Weighted clusters for the SU(3) Heisenberg model on the bilayer maple-leaf lattice, J = (1, 1, 1, 1)

SU(3) spins, each with three colours, sit on the infinite bilayer maple-leaf lattice. Its 2D cell has twelve sites (A1 to A12), and A10(0,−1) is A10 shifted by (0,−1) cells. Each cell's 36 bonds form four symmetry classes:
class 1, J₁ = 1: A1–A2, A1–A4, A2–A4, A3–A5, A3–A10, A5–A10, A6–A9, A6–A12, A7–A8, A7–A11, A8–A11, A9–A12 (in a layer, making triangles)
class 2, J₂ = 1: A1–A10(0,−1), A2–A5(1,0), A3–A4, A6–A11, A7–A9(−1,0), A8–A12(0,1) (in a layer, making dimers)
class 3, J₃ = 1: A1–A3(0,−1), A1–A5(1,0), A2–A3, A2–A10(1,0), A4–A5, A4–A10(0,−1), A6–A7, A6–A8(0,−1), A7–A12(−1,0), A8–A9(−1,0), A9–A11, A11–A12(0,1) (in a layer, making hexagons)
class 4, J₄ = 1: A1–A12, A2–A9, A3–A11, A4–A6, A5–A7, A8–A10 (rungs, making dimers)
H = Σ J Pᵢⱼ counts each bond once. Pᵢⱼ swaps two sites' colours. Bound the ground-state energy per site, e.

Bounds are rounded outwards (lower ones down, upper ones up), and a tiny safety margin can shift even round values. Gaps and percentages come from the printed numbers.

Let p₁, p₂, p₃, p₄ be the means of ⟨P⟩ over each class. Then e = p₁ + 0.5 p₂ + p₃ + 0.5 p₄. The contents of Young diagrams with at most three rows show 2p₁ + p₂ + 2p₃ + p₄ ≥ −2 on a six-arm star (A1, A2, A4, A12, A3(0,−1), A5(1,0), A10(0,−1)). Multiplying by 0.5 gives e ≥ −1.0000.

Any state bounds e from above. These repeat a unit along the given cell vectors, perhaps with commuting or disjoint gates on top, so that interval arithmetic can evaluate them on the infinite lattice.
optimized unit | repeated by | e ≤
24 unentangled spins | (1,2) (1,0) | 0.2063
one 10-site and one 2-site cluster | (1,0) (0,1) | −0.3110
one 10-site and one 2-site cluster joined by four 3-site gates | (1,0) (0,1) | −0.4190

For Anderson's cluster bound, spread one cell's total couplings, 12 for p₁, 6 for p₂, 12 for p₃ and 6 for p₄, over the matching terms in a cluster, to make an operator W. Averaged over its symmetry copies, ⟨W⟩ = 12e in the ground state, so e ≥ λ/12 for its lowest eigenvalue λ. The weights can be tuned, and other terms added with weights that cancel over equivalent places, since neither changes that average. These are five of 38 clusters tried with tuned weights, each the best trade-off of bound and simplicity in its size range, except III, picked as a weaker contrast:
I, A1 with five of its six neighbours: A1, A2, A4, A10(0,−1), A3(0,−1), A12
II, A1 with its six neighbours and one further site: A1, A5(1,0), A2, A4, A10(0,−1), A3(0,−1), A12, A11(0,−1)
III, a square with four of its twelve neighbours: A1, A12, A8(0,−1), A10(0,−1), A4, A6, A3(0,−1), A11(0,−1)
IV, a class-3 bond with seven of its nine neighbours: A1, A3(0,−1), A10(0,−1), A11(0,−1), A12, A4, A5(0,−1), A2, A5(1,0)
V, A1 with its six neighbours and four further sites: A1, A5(1,0), A2, A4, A10(0,−1), A3(0,−1), A12, A7(1,0), A9, A6, A8(0,−1)

The table has certified lower bounds on e, with the number of free weights in brackets. The gap is from a row's best bound to the best trial state's energy, relative to 1.4190, that state's depth below the infinite-temperature energy 1.
cluster | sites | bonds by class | equal weights | tuned weights | added pair terms | added three-site terms | gap | seconds
I | 6 | 4+1+2+1 | −1.4563 | −1.3305 (4) | −1.3104 (5) | −1.2994 (7) | 62% | 0.3
II | 8 | 4+2+4+2 | −1.3333 | −1.0001 (8) | −0.9998 (13) | −0.9799 (25) | 40% | 1
III | 8 | 4+2+4+4 | −1.5082 | −1.4314 (1) | none free | none free | 71% | 0.3
IV | 9 | 6+2+4+2 | −1.3417 | −1.0001 (10) | −0.9960 (18) | −0.9764 (41) | 39% | 5
V | 11 | 7+4+5+5 | −1.2070 | −0.9973 (17) | −0.9816 (38) | not run | 40% | 22
On IV, tuned weights close 37% of the gap from −1.3417, added pair terms 0.44% and added three-site terms 2.1%. The 6 sites of I beat the 8 of III by 0.132.

Number the sites of II from 1 to 8. Each row's terms share its weight evenly.
for | terms | equal weight | mean in a ground state of that W | tuned weight
p₁ | 1–3 | 3 | −0.526 | 6
p₁ | 1–4 | 3 | −0.171 | 6
p₁ | 3–4 | 3 | −0.172 | 0
p₁ | 5–6 | 3 | −0.545 | 0
p₂ | 1–5 | 3 | −0.245 | 6
p₂ | 2–3 | 3 | −0.806 | 0
p₃ | 1–2 | 3 | −0.611 | 6
p₃ | 1–6 | 3 | 0.123 | 6
p₃ | 4–5 | 3 | −0.656 | 0
p₃ | 7–8 | 3 | −0.841 | 0
p₄ | 1–7 | 3 | −0.099 | 6
p₄ | 6–8 | 3 | −0.784 | 0
Equal weights let p₃ be −0.841 on 7–8 but 0.123 on the equivalent 1–6. Tuning gives these two terms the weights 0 and 6.0, and both means become −0.319 in a mixture of the tuned W's lowest states. For the Young diagrams [3,3,2], [4,2,2], [4,3,1], [5,2,1], [6,1,1], W's lowest levels are −12.0000, −12.0000, −12.0000, −12.0000, −12.0000, and no other sector goes below the least of them. With these rounded weights, interval Cholesky factorization proves W ≥ −12.0001, so e ≥ −1.0001.

The best lower bound is the table's entry for IV with added three-site terms, whose certificate isn't printed. So −0.9764 ≤ e ≤ −0.4190, which is 0.6253 to 1.1827 below the unentangled state's 0.2063.
uncertified mean | optimum of cluster IV | best trial state | difference × coefficient in e
p₁ | −0.3466 | −0.9071 | −0.5605
p₂ | −0.4894 | 0.3279 | 0.4087
p₃ | −0.2562 | 0.2560 | 0.5122
p₄ | −0.2577 | 0.1362 | 0.1970
The last column adds up to 0.5574, which is cluster IV's gap.

Retuning cluster II, without added terms, at other values of J₂ gives these bounds, beside its uncertified means:
J₂ | e ≥ | p₁ | p₂ | p₃ | p₄
0.25 | −0.9689 | −0.43 | 0.16 | −0.35 | −0.40
0.5 | −0.9597 | −0.41 | −0.01 | −0.35 | −0.39
0.75 | −0.9707 | −0.38 | −0.16 | −0.35 | −0.36
1.25 | −1.0726 | −0.29 | −0.67 | −0.25 | −0.24
1.5 | −1.1601 | −0.23 | −0.72 | −0.25 | −0.27
2 | −1.3484 | −0.15 | −0.78 | −0.26 | −0.32